Bose–Hubbard model on the star lattice at fixed chemical potential: moment bootstrap

Each site of the infinite star lattice (the 3.12.12 tiling, whose triangles are joined by link bonds) holds any number of bosons, n = b†b. A site has 2 triangle bonds and 1 link bond.
H = −Σ_triangle (b_i†b_j + h.c.) − 0.1 Σ_link (b_i†b_j + h.c.) + 2 Σ n_i(n_i − 1) − (5/2) Σ n_i.
Bound e, the lowest energy per site over all particle numbers.

Bounds and proved ranges are rounded outwards (lower ends down, upper ends up). Gaps come from the rounded bounds.

For a first lower bound, dropping (b_i − b_j)†(b_i − b_j) ≥ 0 from every bond leaves 2n(n − 1) − 4.6n on each site. For n = 0, 1, 2, … this convex function starts 0, −4.6, −5.2, −1.8, 5.6, so e ≥ −5.2.

Trial states give the upper bounds −3.744 from a mean-field product with ⟨n⟩ = 1.46 and |⟨b⟩| = 1.09; −3.992 from a product of clusters of 3 sites.

The bootstrap works with the moments of a large periodic lattice's ground state, which stays a ground state when averaged over the space group, complex conjugation and the global phase. Let 1 be a neighbour of site 0 across a triangle bond and 2 be a neighbour across a link bond, and average over the choices. Then
e = −(5/2)⟨n⟩ + 2⟨b†²b²⟩ − 2⟨b₀†b₁⟩ − 0.1⟨b₀†b₂⟩.
Minimizing this under constraints that the ground state obeys gives a lower bound. For any operators O, the matrix ⟨O†O′⟩ is positive (positivity), and ⟨[H, O]⟩ = 0 (stationarity). As no O can lower the energy, the matrix G(O, O′) = ½⟨O†[H, O′] + O′†[H, O]⟩ is positive too (stability). For example,
G(b, b) = (5/2)⟨n⟩ − 4⟨b†²b²⟩ + 2⟨b₀†b₁⟩ + 0.1⟨b₀†b₂⟩
G(b†, b†) = −5/2 + (11/2)⟨n⟩ + 4⟨b†²b²⟩ − 2⟨b₀†b₁⟩ − 0.1⟨b₀†b₂⟩
G(n, n) = 2⟨b₀†b₁⟩ + 0.1⟨b₀†b₂⟩
G(b², b²) = ⟨b†²b²⟩ − 8⟨b†³b³⟩ + 4⟨b₀†²b₀b₁⟩ + 0.2⟨b₀†²b₀b₂⟩
G(b†b², b†b²) = −(3/2)⟨b†²b²⟩ − (19/2)⟨b†³b³⟩ − 4⟨b†⁴b⁴⟩ + 4⟨b₀†²b₀b₁⟩ + 0.2⟨b₀†²b₀b₂⟩ + 2⟨b₀†³b₀²b₁⟩ + 0.1⟨b₀†³b₀²b₂⟩
G(b†², b†²) = −2 + 44⟨n⟩ + 47⟨b†²b²⟩ + 8⟨b†³b³⟩ − 8⟨b₀†b₁⟩ − 0.4⟨b₀†b₂⟩ − 4⟨b₀†²b₀b₁⟩ − 0.2⟨b₀†²b₀b₂⟩
G(b, b†b²) = −(3/2)⟨b†²b²⟩ − 4⟨b†³b³⟩ + 2⟨b₀†²b₀b₁⟩ + 0.1⟨b₀†²b₀b₂⟩

The first rung is positivity for the operators 1, b₀², b₀³, and b, b† and n on site 0 and its 3 neighbours. Later rungs add stationarity and stability, which grow with the moments in use, and these groups of operators with their adjoints (not counting any that the first rung has):
hops (6 operators): b_i†b_j, n_j on bonds at site 0
far (36 operators): b within four steps
two-step (14 operators): b_i†b_k for two-step paths that contain site 0, other than the hops
cubics (32 operators): b_i, n_i b_i, n_i b_j, b_i†b_j² on the hops' bonds
pairs (13 operators): b_i², b_i b_j there
quartics (19 operators): b_i†²b_i², b_i†²b_i b_j, n_i n_j there
integers: ⟨O†(n₀ − m)(n₀ − m − 1)O′⟩ is positive, for m = 0…3 and O of degree 2 or less
Each dual certificate is checked in interval arithmetic. Its residual is controlled by a priori bounds ⟨b†ᵏbᵏ⟩ ≤ 2.2, 2.5, 2.1, 2.1, … for k = 1, 2, …, which follow from G(bᵏ, bᵏ) ≥ 0.

Each row keeps the earlier constraints. Where there was a choice, the first column shows the gap that each candidate would leave, and the best was taken. Gaps to −3.992 are relative to the size of the best trial state's hopping energy, which is 2.66.
gap if added | added | moments | largest matrix | e ≥ | gap | seconds (other candidates excluded)
– | first rung | 9 | 5 | −5.446 | 55% | 0.02
– | stationarity and stability | 16 | 5 | −5.446 | 55% | 0.03
hops 8.4%, far 55%, two-step 14%, cubics 9.2%, pairs 55%, quartics 39%, integers 45% | hops | 60 | 11 | −4.216 | 8.4% | 0.05
far 8.4%, two-step 7.8%, cubics 4.6%, pairs 5.4%, quartics 3.6%, integers 8.4% | quartics | 141 | 30 | −4.087 | 3.6% | 0.05
far 3.6%, two-step 3.1%, cubics 3.1%, pairs 3.5%, integers 3.2% | two-step | 187 | 44 | −4.074 | 3.1% | 0.1
far 3.1%, cubics 2.6%, pairs 3.0%, integers 2.8% | cubics | 323 | 44 | −4.061 | 2.6% | 0.3
far 2.3%, pairs 2.6%, integers 2.3% | far | 771 | 44 | −4.052 | 2.3% | 1
pairs 2.3%, integers 2.0% | integers | 777 | 44 | −4.044 | 2.0% | 2
– | pairs | 777 | 44 | −4.044 | 2.0% | 1
The last rung has 129 stationarity equations. Its gap is 4.7% without stability, 3.4% without quartics, 2.7% without cubics, 2.4% without hops, 2.3% without far, 2.3% without two-step, 2.3% without integers, 2.1% without stationarity and still 2.0% without pairs.

Some optimal moments of the first and last rungs follow. They are uncertified, and quantities at an optimum use their unrounded values. Extremizing a moment on the last rung, with the energy held below the best trial state's, proves a range for it. A dash marks a first-rung moment that isn't in e.
moment | first rung | last rung | proved range
⟨n⟩ | 1.65 | 1.49 | 1.34 to 1.65
⟨b†²b²⟩ | 1.07 | 1.19 | 0.87 to 1.53
⟨b₀†b₁⟩ | 1.65 | 1.30 | 1.16 to 1.44
⟨b₀†b₂⟩ | 1.65 | 0.81 | −0.01 to 1.17
⟨n₀n₁⟩ | – | 2.03 | 1.61 to 2.48
⟨b†³b³⟩ | – | 0.35 | 0.17 to 0.58
At the last optimum, G(b, b†b²)² ≤ G(b, b) G(b†b², b†b²) reads 0.269² ≤ 1.66 × 1.87. The density is strictly between 1 and 2, which excludes a Mott insulator of integer filling. Maximizing e under the same constraints, with no trial state, gives e ≤ −3.191. In all, −4.044 ≤ e ≤ −3.992. Fitted to the last rung's moments, the operator A ≈ b₀ + 0.71n₀b₀ − 0.63 Σ_triangle b_j − 0.011 Σ_link b_j + 0.084n₀ Σ_triangle b_j − 0.006n₀ Σ_link b_j − 0.32 Σ_triangle n_j b_j − 0.043 Σ_link n_j b_j has ⟨A†A⟩ = 0.0022 before rounding, against 1.5 for its first term alone, so its square is a nearly tight constraint.

With stationarity, stability, hops, quartics and two-step added, at other chemical potentials:
coefficient of Σ n | e ≥ | trial state's e | ⟨n⟩
−1/2 | −1.601 | −1.558 | 0.81 to 1.12
−3/2 | −2.702 | −2.637 | 1.04 to 1.41
−7/2 | −5.705 | −5.617 | 1.54 to 1.94
−9/2 | −7.593 | −7.500 | 1.79 to 2.19